Barta and Temple with polynomials for a linear-plus-quadratic potential in a ball

(a) A particle in the unit ball, with ψ = 0 on the boundary, has H = −∇² + V with V = −12r − 2r² (ħ²/2m = 1). E₀ is its lowest energy with angular momentum ℓ = 1. Enclose E₀.
(b) As in (a), with V = −12r − 12r².

Bounds are rounded outwards (lower ones down, upper ones up), the second level without V is rounded down, and energy variances are rounded up. Gaps and percentages come from the rounded numbers as printed.

(a) Writing ψ = rYf(r), with Y a spherical harmonic, makes f a radial function in 5 dimensions, with ∇²f = f″ + 4f′/r and weight r⁴.

If f > 0 inside, Barta's inequality gives E₀ ≥ inf U, where U = Hf/f.

For f = (1 − r)(1 − r/2) = 1 − 3r/2 + r²/2, Hf = 6/r − 5 − 12r + 16r² − 3r³ − r⁴, and
  r(2 − r)(1 − r)(U − 71/8) = 12 − 111r/4 + 21r²/8 + 185r³/8 − 6r⁴ − 2r⁵ = (r − 3/4)²[(1 − r)(1/4 + 11r + 2r²) + 989/256] + (5043/256)(r − 115/164)² ≥ 0
so E₀ ≥ 71/8 = 8.875.

For f = (1 − r)(1 + r − 5r²/4) = 1 − 9r²/4 + 5r³/4, Hf = 45/2 − 69r/2 − 2r² + 27r³ − 21r⁴/2 − 5r⁵/2, and
  (4 + 4r − 5r²)(U − 45/4) = 45 − 93r + r²/4 + 52r³ + 10r⁴ = (r − 3/4)²(1231/56 + 67r + 10r²) + (512/7)(r − 171/256)² ≥ 0
so E₀ ≥ 45/4 = 11.25.

Without V the second level of this sector is j² > 59, with j the second zero of the Bessel function of order 3/2. As
  V + 14 = 14 − 12r − 2r² = (1 − r)(14 + 2r) ≥ 0
H's second level is E₁ ≥ 59 − 14 = 45 = ρ. If E₁ ≥ ρ, then (H − E₀)(H − ρ) ≥ 0, so a state of mean energy η < ρ and variance σ² gives Temple's bounds η − σ²/(ρ − η) ≤ E₀ ≤ η.

For f = 1 + r − 4r² + 2r³, (H − 12)f = −4/r + 28 − 60r + 34r² + 22r³ − 16r⁴ − 4r⁵. Averaging over the normalized measure, ⟨rⁿ⟩ = 5/(n + 5). Then
  ‖f‖² = ⟨1 + 2r − 7r² − 4r³ + 20r⁴ − 16r⁵ + 4r⁶⟩ = 1 + 5/3 − 5 − 5/2 + 100/9 − 8 + 20/11 = 19/198
  (f, (H − 12)f) = ⟨−4/r + 24 − 16r − 146r² + 352r³ − 250r⁴ − 40r⁵ + 104r⁶ − 16r⁷ − 8r⁸⟩ = −5 + 24 − 40/3 − 730/7 + 220 − 1250/9 − 20 + 520/11 − 20/3 − 40/13 = 191/9009
  ‖(H − 12)f‖² = ⟨16/r² − 224/r + 1264 − 3632r + 5328r² − 2720r³ − 2348r⁴ + 3192r⁵ − 124r⁶ − 976r⁷ + 80r⁸ + 128r⁹ + 16r¹⁰⟩ = 80/3 − 280 + 1264 − 9080/3 + 26640/7 − 1700 − 11740/9 + 1596 − 620/11 − 1220/3 + 400/13 + 320/7 + 16/3 = 508/9009
so η = 12 + (191/9009)/(19/198) = 21130/1729 and σ² = (508/9009)/(19/198) − (382/1729)² < 0.539. Thus E₀ ≥ 21130/1729 − 0.539/(45 − 21130/1729) > 12.2044.

So 12.2044 ≤ E₀ ≤ 12.2210, a gap of 0.082% of the kinetic energy (20.3). Numerically (uncertified) E₀ ≈ 12.21713. On the same scale the lower bounds 8.8750, 11.2500 and 12.2044 miss it by 16%, 4.8% and 0.063%, and the upper by 0.019%.

(b) For f = (1 − r)(1 + r) = 1 − r², Hf = 10 − 12r − 12r² + 12r³ + 12r⁴, and
  (1 − r)(1 + r)(U − 81/20) = 119/20 − 12r − 159r²/20 + 12r³ + 12r⁴ = 12(r² + r/2 − 5/8)² + (81/20)(r − 5/9)² + 1/80 ≥ 0
so E₀ ≥ 81/20 = 4.05.

For f = (1 − r)(1 + r − 2r²/3) = 1 − 5r²/3 + 2r³/3, Hf = 50/3 − 24r − 12r² + 20r³ + 12r⁴ − 8r⁵, and
  (1 − r)(3 + 3r − 2r²)(U − 16/3) = 34 − 72r − 28r²/3 + 148r³/3 + 36r⁴ − 24r⁵ = (r − 2/3)²[r(1 − r)(20 + 24r) + 136r/3 + 76] + 2/9 + 8r/27 ≥ 0
so E₀ ≥ 16/3 > 5.333.

As
  V + 24 = 24 − 12r − 12r² = (1 − r)(24 + 12r) ≥ 0
H's second level is E₁ ≥ 59 − 24 = 35 = ρ.

For f = 1 + r − 4r² + 2r³, (H − 8)f = −4/r + 32 − 56r + 8r² + 20r³ + 24r⁴ − 24r⁵. Averaging over the normalized measure, ⟨rⁿ⟩ = 5/(n + 5). Then
  ‖f‖² = ⟨1 + 2r − 7r² − 4r³ + 20r⁴ − 16r⁵ + 4r⁶⟩ = 1 + 5/3 − 5 − 5/2 + 100/9 − 8 + 20/11 = 19/198
  (f, (H − 8)f) = ⟨−4/r + 28 − 8r − 184r² + 316r³ − 100r⁴ − 64r⁵ − 80r⁶ + 144r⁷ − 48r⁸⟩ = −5 + 28 − 20/3 − 920/7 + 395/2 − 500/9 − 32 − 400/11 + 60 − 240/13 = 433/18018
  ‖(H − 8)f‖² = ⟨16/r² − 256/r + 1472 − 3648r + 3488r² + 192r³ − 448r⁴ − 3904r⁵ + 3472r⁶ + 576r⁷ − 384r⁸ − 1152r⁹ + 576r¹⁰⟩ = 80/3 − 320 + 1472 − 3040 + 17440/7 + 120 − 2240/9 − 1952 + 17360/11 + 240 − 1920/13 − 2880/7 + 192 = 344/1287
so η = 8 + (433/18018)/(19/198) = 14265/1729 and σ² = (344/1287)/(19/198) − (433/1729)² < 2.73. Thus E₀ ≥ 14265/1729 − 2.73/(35 − 14265/1729) > 8.148.

So 8.148 ≤ E₀ ≤ 8.251, a gap of 0.50% of the kinetic energy (20.6). Numerically (uncertified) E₀ ≈ 8.1904. On the same scale the lower bounds 4.050, 5.333 and 8.148 miss it by 20%, 14% and 0.21%, and the upper by 0.29%.